Density-matrix bounds for HOB as the orbital space grows

The model geometry is linear, with these bond lengths in Å: B–O 1.28; O–H 0.95. H(M) is the Coulomb Hamiltonian of 10 electrons in the 5 highest filled orbitals of restricted Hartree–Fock/cc-pVTZ and the first M − 5 of their MP2 natural virtual orbitals, with 2 inner orbitals (2 a₁) kept full. This finite model is defined by its integrals in double precision, and its lower bounds say nothing about the continuum.

Orbitals (C2v labels; main atomic weights; outer means beyond the valence shells):
1 (a₁): σ(B–O, O–H); O 2s 72%, H 1s 11%
2 (a₁): σ(B–O, O–H); O 2p 72%, H 1s 17%
3 (b₁), 4 (b₂): O 2pπ
5 (a₁): σ on B; B 2s 68%, B 2p 29%
6 (b₁), 7 (b₂): B 2pπ
8 (a₁): σ*(O–H); H 1s 58%, O 2p 23%
9 (a₁): σ*(B–O); B 2p 45%, O 2s 22%, non-valence 13%
10 (b₁), 11 (b₂): outer π

E(M) is its lowest singlet eigenvalue, in millihartree (mEh) from the Hartree–Fock determinant Φ, at −100.1353 hartree. How tight are the lower bounds at M = 7, 8, 9 and 11, and does a bound for one space hold in the next?

Energy bounds are rounded outwards (lower ones down, upper ones up), and the tabulated MP2, CCSD and CCSD(T) energies towards E. The gaps and percentages that follow come from the printed numbers.

⟨H⟩ is linear in the one- and two-electron density matrices (the moments), so its minimum under conditions that every state obeys is a lower bound, here certified in interval arithmetic. The minimizing moments are called the optimum. With annihilators a, occupations n = a†a and their total N, ⟨B†B⟩ ≥ 0 for any linear combination B of monomials aa (D), a†a† (Q) or a†a (G). For aaa (T1) or a†aa (T2), the three-electron terms cancel in ⟨B†B + BB†⟩ ≥ 0. The moments are spin-invariant, and obey the sum rules ⟨X(N − 10)⟩ = ⟨XS_z⟩ = 0 for X = 1 or a†a.

The MP2 occupations of orbitals 6 to 11 are 0.032, 0.032, 0.020, 0.017, 0.0098, 0.0098. Full CI gives the trial states Ψ, which are numerically exact.
M | determinants | totally symmetric singlet functions | distinct moments | E ≤
7 | C(7,5)² = 441 | 60 | 209 | −45.1048
8 | C(8,5)² = 3,136 | 328 | 352 | −77.5176
9 | C(9,5)² = 15,876 | 1,436 | 570 | −113.947
11 | C(11,5)² = 213,444 | 15,548 | 1,111 | −149.329

Lower bounds, each with its gap over the correlation energy −E(M) and its seconds:
M | DQ | DQG | DQG+T1 | DQG+T1+T2
7 | −136.1 (202%, 0.03) | −46.559 (3.2%, 0.07) | −45.794 (1.5%, 0.1) | −45.1917 (0.19%, 0.6)
8 | −418 (439%, 0.05) | −82.80 (6.8%, 0.1) | −80.10 (3.3%, 0.2) | −77.7168 (0.26%, 1.4)
9 | −936 (721%, 0.1) | −129.66 (14%, 0.2) | −120.70 (5.9%, 0.5) | −114.348 (0.35%, 3.7)
11 | −1725 (1055%, 0.4) | −182.1 (22%, 0.7) | −162.52 (8.8%, 2.0) | −150.187 (0.57%, 19)

At M = 7 (moments are uncertified), the DQG optimum violates T1, for example on orbitals 3, 4 [O 2pπ], 5 [σ on B] and 6, 7 [B 2pπ]. Take B₁ = a₅↓a₄↑a₃↑ and B₂ = a₇↑a₆↑a₅↓ (braces are anticommutators).
rounded mean of | Ψ | DQG
{B₁†, B₁} = n₃↑n₄↑n₅↓ + (1−n₃↑)(1−n₄↑)(1−n₅↓) = 1 − n₃↑ − n₄↑ − n₅↓ + n₃↑n₄↑ + n₃↑n₅↓ + n₄↑n₅↓ | 0.9773 | 0.9774
{B₂†, B₂} = n₅↓n₆↑n₇↑ + (1−n₅↓)(1−n₆↑)(1−n₇↑) | 0.0023 | 0.0015
{B₁†, B₂} = [n₅↓ + (1−n₅↓)]a†₃↑a†₄↑a₇↑a₆↑ = a†₃↑a†₄↑a₇↑a₆↑ | 0.0452 | 0.0428
In the last column the cross term's size exceeds the Cauchy–Schwarz limit √(0.9774×0.0015) = 0.0383. For B = B₁ − 18B₂, ⟨B†B + BB†⟩ = 0.9774 + 324×0.0015 − 36×0.0428 = −0.0774, against 0.0953 in Ψ. Alone, this 2×2 block gives E ≥ −46.525, closing 2.3% of the gap.

At M = 7, the DQG optimum violates T2, for example on orbitals 3, 4 [O 2pπ] and 6, 7 [B 2pπ]. Take B₁ = a†₄↓a₇↑a₃↑ and B₂ = a†₇↓a₇↑a₆↑.
rounded mean of | Ψ | DQG
{B₁†, B₁} = n₃↑(1−n₄↓)n₇↑ + (1−n₃↑)n₄↓(1−n₇↑) = n₄↓ − n₃↑n₄↓ + n₃↑n₇↑ − n₄↓n₇↑ | 0.0107 | 0.0126
{B₂†, B₂} = n₆↑n₇↑(1−n₇↓) + (1−n₆↑)(1−n₇↑)n₇↓ | 0.0044 | 0.0032
{B₁†, B₂} = [n₇↑ + (1−n₇↑)]a†₃↑a†₇↓a₆↑a₄↓ = a†₃↑a†₇↓a₆↑a₄↓ | 0.0068 | 0.0073
In the last column the cross term's size exceeds the Cauchy–Schwarz limit √(0.0126×0.0032) = 0.0063. For B = B₁ − 2B₂, ⟨B†B + BB†⟩ = 0.0126 + 4×0.0032 − 4×0.0073 = −0.0038, against 0.0011 in Ψ. Alone, this 2×2 block gives E ≥ −46.438, closing 8.3% of the gap.

At M = 8, the DQG optimum violates T1, for example on orbitals 3, 4 [O 2pπ], 5 [σ on B] and 6, 7 [B 2pπ]. Take B₁ = a₅↑a₄↓a₃↑ and B₂ = a₇↓a₆↑a₅↑.
rounded mean of | Ψ | DQG
{B₁†, B₁} = n₃↑n₄↓n₅↑ + (1−n₃↑)(1−n₄↓)(1−n₅↑) = 1 − n₃↑ − n₄↓ − n₅↑ + n₃↑n₄↓ + n₃↑n₅↑ + n₄↓n₅↑ | 0.9764 | 0.9784
{B₂†, B₂} = n₅↑n₆↑n₇↓ + (1−n₅↑)(1−n₆↑)(1−n₇↓) | 0.0032 | 0.0002
{B₁†, B₂} = [n₅↑ + (1−n₅↑)]a†₃↑a†₄↓a₇↓a₆↑ = a†₃↑a†₄↓a₇↓a₆↑ | 0.0512 | 0.0561
In the last column the cross term's size exceeds the Cauchy–Schwarz limit √(0.9784×0.0002) = 0.0140. For B = B₁ − 11B₂, ⟨B†B + BB†⟩ = 0.9784 + 121×0.0002 − 22×0.0561 = −0.2316, against 0.2372 in Ψ. Alone, this 2×2 block gives E ≥ −82.57, closing 4.4% of the gap.

At M = 8, the DQG optimum violates T2, for example on orbitals 3, 4 [O 2pπ], 5 [σ on B] and 6, 7 [B 2pπ]. Take B₁ = a†₆↓a₅↑a₄↑ and B₂ = a†₃↓a₇↑a₅↑.
rounded mean of | Ψ | DQG
{B₁†, B₁} = n₄↑n₅↑(1−n₆↓) + (1−n₄↑)(1−n₅↑)n₆↓ = n₆↓ + n₄↑n₅↑ − n₄↑n₆↓ − n₅↑n₆↓ | 0.9762 | 0.9785
{B₂†, B₂} = (1−n₃↓)n₅↑n₇↑ + n₃↓(1−n₅↑)(1−n₇↑) | 0.0047 | 0.0011
{B₁†, B₂} = [n₅↑ + (1−n₅↑)]a†₃↓a†₄↑a₇↑a₆↓ = a†₃↓a†₄↑a₇↑a₆↓ | 0.0512 | 0.0561
In the last column the cross term's size exceeds the Cauchy–Schwarz limit √(0.9785×0.0011) = 0.0328. For B = B₁ − 12B₂, ⟨B†B + BB†⟩ = 0.9785 + 144×0.0011 − 24×0.0561 = −0.2095, against 0.4242 in Ψ. Alone, this 2×2 block gives E ≥ −82.70, closing 1.9% of the gap.

The best bounds enclose the fall in E at each step. The last two columns name the first trial state that lies below the smaller space's lower bound.
step | at least | at most | undercuts DQG | undercuts DQ
7 → 8 | −45.1917 − (−77.5176) = 32.3259 | −45.1048 − (−77.7168) = 32.612 | M = 8 | M = 11
8 → 9 | −77.7168 − (−113.947) = 36.2302 | −77.5176 − (−114.348) = 36.8304 | M = 9 | none here
9 → 11 | −114.348 − (−149.329) = 34.981 | −113.947 − (−150.187) = 36.24 | M = 11 | none here
So a bound does not carry over: the best one for M = 7, 8 or 9 is provably false in the next space.

Floating-point approximations, and the side of E(M) on which the bounds put them:
M | MP2 | CCSD | CCSD(T)
7 | −38.4 above | −44.03 above | −44.943 above
8 | −72.0 above | −76.27 above | −77.29 above
9 | −109.5 above | −112.05 above | −113.64 above
11 | −139.8 above | −146.5 above | −148.76 above
With all 67 virtual orbitals, MP2 gives −314.5.